Band bottom of a hexagonal array of quantum dots with plane group p6

A particle in the infinite continuum has H = −∇²/(4π²) + V. The cell is spanned by two unit vectors 120° apart. With centres in fractional coordinates, V = −30 in discs of radius 0.11 centred at (1/12, 1/3), (1/4, 11/12), (1/3, 1/4), (2/3, 3/4), (3/4, 1/12) and (11/12, 2/3); and V = 0 elsewhere. Bound its least energy E₀.

Bounds are rounded outwards (lower ones down, upper ones up), and each term in a sum's upper bound is rounded up. Percentage widths come from the printed numbers.

The discs fill f = 6×π×0.11²/(√3/2) ≈ 0.26336 of the cell. So ⟨V⟩ ≈ −7.901, its variance is σ² ≈ 174.6, and −30 ≤ E₀ ≤ −7.90. Wave vectors are listed in the reciprocal basis, so exp(2πi G·r) is periodic for integers G = (h, j), and |G|² = (4/3)[h² + hj + j²]. The ground state is periodic, and every wave but the constant has kinetic energy t = |G|² ≥ 4/3. Temple's bound fails, since 4/3 − 30 doesn't exceed ⟨V⟩. Capping all those t at 4/3 lowers H to 4/3 + V minus 4/3 times the projector on the constant. So E is a lower bound if 4/3 + V − E is positive, with harmonic mean at least 4/3. At E = −29.03 that mean is 1/(0.26336/(4/3 − 0.97) + 0.73664/(4/3 + 29.03)) ≈ 1.335.

The Fourier coefficients are V(G) = V f F S, where F = 2J₁(x)/x at x = 2π|G| × radius, and S is the mean of exp(−2πi G·r) over the centres. Let w sum |V(G)|² over a set of equivalent G, so that by Parseval the w total σ². Off the constant, H ≥ t − 30, so by the Schur complement any E below −86/3 with Σ w/(t − 30 − E) ≤ ⟨V⟩ − E is a lower bound. Try E = −30.45, with F and w calculated from unrounded values:

G | count | t | x | F | S | w | w/(t + 0.45) ≤
(1, 0) | 6 | 4/3 | 0.80 | 0.922 | 0.122 | 4.744 | 2.661
(1, 1) | 6 | 4 | 1.38 | 0.779 | −0.411 | 38.377 | 8.625
(2, 0) | 6 | 16/3 | 1.60 | 0.714 | −0.333 | 21.193 | 3.665
(1, 2) | 6 | 28/3 | 2.11 | 0.537 | 0.455 | 22.404 | 2.291
(2, 1) | 6 | 28/3 | 2.11 | 0.537 | −0.333 | 12.006 | 1.228
(3, 0) | 6 | 12 | 2.39 | 0.436 | 0.333 | 7.895 | 0.635
(2, 2) | 6 | 16 | 2.76 | 0.305 | 0.167 | 0.9664 | 0.059
(1, 3) | 6 | 52/3 | 2.88 | 0.266 | 0.911 | 22.0514 | 1.241
(3, 1) | 6 | 52/3 | 2.88 | 0.266 | −0.455 | 5.513 | 0.311

The remaining 39.45, or 23% of σ², has t ≥ 64/3 and adds at most 1.812. The total, 22.528, is under ⟨V⟩ − E ≥ 22.549, so E₀ ≥ −30.45, which is worse than −29.03, and even than min V.

In real space, cut out a disc of radius 0.15 around each dot, with a free (Neumann) wall, which can only lower the energy. These don't overlap, and H ≥ 0 between them. At E = −23.17 the radial solution J₀(qr) has q ≈ 16.421, no node, and u′/u ≈ −28.40 at r = 0.11. The outer solution, with decay rate 30.244 and no slope at the wall, has the lower value −28.41 there. Joined, they make a positive u with Hu ≥ Eu, so E₀ ≥ −23.17, which is better than −29.03.

Now keep all waves below t = Λ, and write [g] for a function's matrix in them. Schur's bound subtracts ([V²] − [V]²)/(Λ − 30 − E) from [V]. Capping the kinetic energy at Λ replaces [V] by [1/(Λ + V − E)]⁻¹ − Λ + E, since a positive g is at least [1/g]⁻¹. Either way, E is a lower bound if t plus that matrix has no eigenvalue below E.

waves | Λ | Ritz (upper) | Schur | capped | width/(⟨V⟩ − E₀) | time
1 | 4/3 | −7.90 | −35.09 | −29.03 | 143% | 4 ms
7 | 4 | −11.86 | −35.42 | −27.24 | 104% | 5 ms
19 | 28/3 | −17.67 | −32.84 | −25.12 | 50% | 6 ms
73 | 28 | −22.43 | −24.20 | −23.27 | 5.7% | 11 ms
199 | 76 | −22.63 | −22.94 | −22.86 | 1.6% | 57 ms
595 | 676/3 | −22.696 | −22.747 | −22.743 | 0.32% | 0.6 s

So −22.743 ≤ E₀ ≤ −22.696. The table's percentages take ⟨V⟩ − E₀ as 14.795. From 73 waves on, the width falls about as Λ^−1.4. The Ritz state has kinetic energy 5.3, and 93% of its weight in the discs, which fill 26%.

Second-order perturbation theory has Σw/t ≈ 3.5580 + 9.5943 + 3.9737 + 2.4004 + 1.2864 + 0.6579 + 0.0604 + 1.2722 + 0.3181, plus at most 1.850. Its energy, in [−32.88, −31.02], is provably too low.

At other strengths:

V scaled by | ⟨V⟩ | capped, one wave | E₀ from 199 waves
−1 | 7.90 | 0.33 | [1.497, 1.537]
0.25 | −1.98 | −6.57 | [−3.572, −3.546]
1 | −7.90 | −29.03 | [−22.86, −22.63]
4 | −31.60 | −119.03 | [−111.13, −110.14]